When does a Dirac level dive? Critical couplings of the softened Coulomb field tanh(50r)/r in two dimensions

In the continuum in two dimensions (ħ = c = 1, unit mass), the radial Dirac equations are G′ + κG/r = (1 + E − V)F and F′ − κF/r = (1 − E + V)G. Here V = −ζf, with f = tanh(50r)/r. For κ = −1/2, 1/2 and −3/2, bound the ζ at which the lowest level reaches the lower continuum, E = −1. Errors are relative to that ζ.

Bounds are rounded outwards (lower ones down, upper ones up). Errors come from the printed numbers.

At E = −1, eliminating F leaves the form ∫[(G′ + κG/r)²/(ζf) + (2 − ζf)G²] dr, which is positive until the level dives. Completing the square with any y(r) gives ζ ≥ inf L, where L = (2 + y′ − 2κy/r)/((1 + y²)f). Setting the form to zero for a trial G, with averages in G², gives ζ ≤ (1 + √(1 + PK))/P, with P = ⟨f⟩ and K = ⟨(G′/G + κ/r)²/f⟩. From a simple start, and with coefficients from convex optimization, each step adds the term that does best and can be rounded and proved in interval arithmetic, with near ties going to the shorter formula. A few of the others, picked by rank, are compared with it, using unrounded and uncertified optima. The tables give L at a few radii, the lower bound's error, and the time to round and prove it. Errors are measured from the middle of a validated node count's interval.

Take κ = −1/2.
1. With y = 0.9, L = (2 + 0.9/r)/(1.81f) ≥ 0.559, tightest at r ≈ 0.046.
2. Adding ln(1 + 100r) removes 86% of the error. That gain would be 96% as large with 1/(0.05 + r) and 49% with r/(0.0004 + r²). The constant drops out. With y = 0.43 ln(1 + 100r), y′ + y/r = 0.43 ln(1 + 100r)/r + 43/(1 + 100r) and L ≥ 0.78, tightest at r ≈ 0.047 and 0.21.
3. Adding r/(0.0004 + r²) removes 51% of the error. That gain would be 94% as large with r/√(0.0001 + r²) and under 1% with a constant. With y = 0.42 ln(1 + 100r) − 0.003r/(0.0004 + r²), y′ + y/r = 0.42 ln(1 + 100r)/r + 42/(1 + 100r) − 15/(1 + 2500r²)² and L ≥ 0.799, tightest at r ≈ 0.030 and 0.23.
4. Adding r/(0.04 + r²) removes 56% of the error. That gain would be 96% as large with r e^(−5r) and under 1% with e^(−5r). With y = 0.46 ln(1 + 100r) − 0.0043r/(0.0004 + r²) − 0.041r/(0.04 + r²), y′ + y/r = 0.46 ln(1 + 100r)/r + 46/(1 + 100r) − 21.5/(1 + 2500r²)² − 2.05/(1 + 25r²)² and L ≥ 0.8092, tightest at r ≈ 0.022 and 0.12.
A node count gives 0.81719 < ζ < 0.81720.
step | L(0.006) | L(0.027) | L(0.083) | L(0.27) | L(1) | error | time
1 | 1.730 | 0.603 | 0.589 | 0.796 | 1.602 | 32% | 10 ms
2 | 1.238 | 0.809 | 0.786 | 0.782 | 0.893 | 4.6% | 30 ms
3 | 0.976 | 0.800 | 0.813 | 0.801 | 0.918 | 2.2% | 50 ms
4 | 0.9393 | 0.8097 | 0.8108 | 0.8120 | 0.8595 | 0.98% | 0.1 s
G = √r e^(−7.4r) has P ≈ 12.2219 and K = ⟨7.4²/f⟩ ≈ 7.43986, so ζ ≤ 0.867 (6.1%). G = √r e^(−4.2√r) has P ≈ 9.03221 and K = ⟨(2.1/√r)²/f⟩ ≈ 4.67597, so ζ ≤ 0.839 (2.7%).

Take κ = 1/2.
1. With y = −0.9, L = (2 + 0.9/r)/(1.81f) ≥ 0.55, tightest at r ≈ 0.046.
2. Adding 1/√r removes 81% of the error. That gain would be 90% as large with r/(0.01 + r). With y = 0.5 − 0.316/√r, y′ − y/r = −0.5/r + 0.474/r^(3/2) and L ≥ 0.92, tightest at r ≈ 0.029 and 0.20.
3. Adding e^(−20r) removes 63% of the error. That gain would be 89% as large with r/(0.0004 + r²). With y = 1 − 0.513/√r + 1.06e^(−20r), y′ − y/r = −1/r + 0.7695/r^(3/2) − 1.06(1/r + 20)e^(−20r) and L ≥ 0.974, tightest at r ≈ 0.024, 0.080 and 0.36.
A node count gives 1.0061 < ζ < 1.0062.
step | L(0.005) | L(0.022) | L(0.062) | L(0.2) | L(0.9) | error | time
1 | 2.05 | 0.65 | 0.57 | 0.72 | 1.49 | 45% | 20 ms
2 | 1.514 | 0.936 | 0.964 | 0.921 | 1.751 | 8.6% | 30 ms
3 | 1.242 | 0.977 | 0.978 | 1.007 | 1.331 | 3.2% | 0.1 s
G = r^(3/2) e^(−14r) has P ≈ 9.16436 and K = ⟨(2/r − 14)²/f⟩ ≈ 10.0940, so ζ ≤ 1.17 (16%). G = r² e^(−12r^(1/3)) has P ≈ 6.16595 and K = ⟨(2.5/r − 4/r^(2/3))²/f⟩ ≈ 4.38892, so ζ ≤ 1.022 (1.6%).

Take κ = −3/2.
1. With y = 1, L = (2 + 3/r)/(2f) ≥ 1.56, tightest at r ≈ 0.057.
2. Adding ln(1 + 100r) removes 82% of the error. That gain would be 95% as large with r/(0.1 + r). With y = 0.1 + 0.38 ln(1 + 100r), y′ + 3y/r = 0.3/r + 1.14 ln(1 + 100r)/r + 38/(1 + 100r) and L ≥ 1.733, tightest at r ≈ 0.043 and 0.43.
3. Adding r/(0.0001 + r²) removes 67% of the error. That gain would be 94% as large with r e^(−100r). With y = 0.35 + 0.295 ln(1 + 100r) − 0.0064r/(0.0001 + r²), y′ + 3y/r = 1.05/r + 0.885 ln(1 + 100r)/r + 29.5/(1 + 100r) − 256(1 + 5000r²)/(1 + 10000r²)² and L ≥ 1.758, tightest at r ≈ 0.049 and 0.23.
A node count gives 1.77039 < ζ < 1.77040.
step | L(0.02) | L(0.041) | L(0.094) | L(0.23) | L(0.7) | error | time
1 | 2.00 | 1.59 | 1.59 | 1.73 | 2.20 | 12% | 10 ms
2 | 1.912 | 1.734 | 1.769 | 1.752 | 1.752 | 2.1% | 40 ms
3 | 1.838 | 1.762 | 1.767 | 1.759 | 1.827 | 0.70% | 0.1 s
G = r^(3/2) e^(−19r) has P ≈ 12.2157 and K = ⟨19²/f⟩ ≈ 38.1302, so ζ ≤ 1.851 (4.6%). G = r² e^(−14r^(1/3)) has P ≈ 9.46540 and K = ⟨(0.5/r − 14/(3r^(2/3)))²/f⟩ ≈ 26.3944, so ζ ≤ 1.7789 (0.48%).

The local and trial bounds alone prove that κ = −1/2 dives before κ = 1/2, and prove that κ = 1/2 dives before κ = −3/2.